Ground-state bootstrap of coupled anharmonic modes

On the whole of ℝ², with ħ = 1, H = ½(p_x² + p_y²) + V and
  V = 0.5x² + 0.25x⁴ + 2y² + 0.5y⁴ − 2x − xy².
Bound the ground energy E₀ on both sides.

Bounds, including derived ones, are rounded outwards (lower ones down, upper ones up). Widths and growth factors come from the printed numbers, and keep two significant digits.

The ground state is invariant under y → −y. The partial derivatives of V are
  V_x = x³ − y² + x − 2
  V_y = 2y³ − 2xy + 4y
Stationarity, ⟨[H, O]⟩ = 0, gives
  O = xp_x: ⟨p_x²⟩ = ⟨x⁴⟩ − ⟨xy²⟩ + ⟨x²⟩ − 2⟨x⟩
  O = yp_y: ⟨p_y²⟩ = 2⟨y⁴⟩ − 2⟨xy²⟩ + 4⟨y²⟩
  O = p_x: ⟨x³⟩ − ⟨y²⟩ + ⟨x⟩ − 2 = 0
So E₀ = ⟨ε⟩, with ε = 0.75x⁴ + 1.5y⁴ − 2.5xy² + x² + 4y² − 3x.

Every state has ⟨O†O⟩ ≥ 0, and the ground state also has ⟨O†[H, O]⟩ ≥ 0, as O cannot lower its energy. For O = ∂_x + W, with a polynomial W, these are ⟨P⟩ ≥ 0 and ⟨N⟩ ≥ 0, where
  P = xV_x + W² − W_x, N = ½V_xx − 2WV_x + 0.5|∇W|², and likewise in the other variables.

From below:
  O = ∂_x − 1.3 + 1.1x + 0.5x² − 0.5y²: P₁ = 1.25x⁴ − 0.5x²y² + 0.25y⁴ + 1.1x³ − 2.1xy² + 0.91x² + 1.3y² − 5.86x + 0.59
  O = ∂_y + 1.7y: P₂ = 2y⁴ − 2xy² + 6.89y² − 1.7
  ε − 0.48P₁ − 0.49P₂ + 0.01V_x = 0.15x⁴ + 0.24x²y² + 0.4y⁴ − 0.518x³ − 0.512xy² + 0.5632x² − 0.0101y² − 0.1772x + 0.5298
This equals 0.492 + vᵀGv, where the positive pivots of G's Gaussian elimination show that it is a sum of squares:
  v = (y², x², x, 1), G = [0.4, 0.12, −0.256, −0.00505; 0.12, 0.15, −0.259, 0.05; −0.256, −0.259, 0.4632, −0.0886; −0.00505, 0.05, −0.0886, 0.0378], pivots ≈ 0.40, 0.11, 0.0082, 0.0034
Hence E₀ ≥ 0.492.

From above:
  O = ∂_x + 2.2x: N₃ = −4.4x⁴ + 4.4xy² − 2.9x² + 8.8x + 2.92
  O = ∂_y + 2.2y: N₄ = −8.8y⁴ + 8.8xy² − 14.6y² − x + 4.42
  −ε − 0.26N₃ − 0.26N₄ − 0.55V_x = 0.394x⁴ + 0.788y⁴ − 0.55x³ − 0.932xy² − 0.246x² + 0.346y² + 0.422x − 0.8084
This equals −1.01 + Σ vᵀGv:
  v = (y², x², x, 1), G = [0.788, −0.1255, −0.136, −0.0455; −0.1255, 0.394, −0.275, −0.254; −0.136, −0.275, 0.262, 0.211; −0.0455, −0.254, 0.211, 0.2016], pivots ≈ 0.79, 0.37, 0.0032, 0.011
  v = (xy, y), G = [0.251, −0.33; −0.33, 0.437], pivots ≈ 0.25, 0.0031
Hence E₀ ≤ 1.01.

Give weight 1 to x and y and weight 2 to each momentum. Both conditions, for all O up to a total weight, and stationarity, for products of two such O, form a semidefinite program in the moments. Its least and greatest ⟨H⟩ bound E₀, and its duals are checked exactly. The width between the bounds is relative to the zero-point energy, E₀ − min V ≈ 1.84.

constraints | free moments | lower | upper | width | seconds
⟨V⟩ with position moments only | 8 | −1.2501 | none | — | 0.02
weight 2, without ⟨O†[H, O]⟩ ≥ 0 | 7 | 0.504 | none | — | 0.02
weight 2 (8 operators) | 10 | 0.504 | 0.83 | 0.18 | 0.04
weight 3 (16 operators) | 20 | 0.5919 | 0.5979 | 0.0033 | 0.08
weight 4 (30 operators) | 30 | 0.5929575 | 0.593007 | 2.7×10⁻⁵ | 0.2
weight 5 (50 operators) | 48 | 0.59296014 | 0.59296016 | 1.1×10⁻⁸ | 0.7

Trial states give E₀ ≤ 0.5983 (Hartree product) and E₀ ≤ 0.59296015 (44 oscillator states a variable). The bootstrap's upper bound passes the first at weight 3.

With constraints left out at weight 3, each bound's distance from the opposite end of the best interval, [0.59296014, 0.59296015], grows by the factor in brackets:

restriction | lower | upper
no O above weight 2 mixes variables | 0.5914 (×1.5) | 0.607 (×2.8)
⟨O†O⟩ only without momenta | −0.24 (×790) | 0.689 (×19)
⟨O†[H, O]⟩ ≥ 0 only to weight 2, stationarity kept | 0.504 (×84) | 0.83 (×48)
⟨O†O⟩ only to weight 2 | 0.504 (×84) | 0.76 (×34)
no O of weight 3 acts on x | 0.570 (×22) | 0.70 (×22)

The same constraints bound other means. The further columns are uncertified.

mean of | certified at weight 3 | a loose optimum at weight 2, without ⟨O†[H, O]⟩ ≥ 0 | Hartree product state
x | [0.8901, 0.8920] | 0.89 | 0.89
x² | [1.0516, 1.0548] | 1.06 | 1.05
y² | [0.2609, 0.2642] | 0.30 | 0.26
x²y² | [0.2942, 0.2998] | 0.31 | 0.27
x⁴ | [1.9628, 1.9705] | 1.95 | 1.96
p_x² | [0.9905, 0.9945] | 0.95 | 1.00

O = y + 0.2xy − 0.02x²y − 0.06y³ has zero mean, ⟨O[H, O]⟩ ≤ 0.6253 and ⟨O²⟩ ≥ 0.3273, so E₁ − E₀ ≤ 1.911 (diagonalization gives 1.883). The variance of y is at least 0.26, so the dipole sum rule makes its polarizability at least 4 × 0.26² ≥ 0.270. The harmonic approximation min V + ½Σω, with min V ≈ −1.25 and ω ≈ 1.41, 2, gives 0.455, which is provably too low.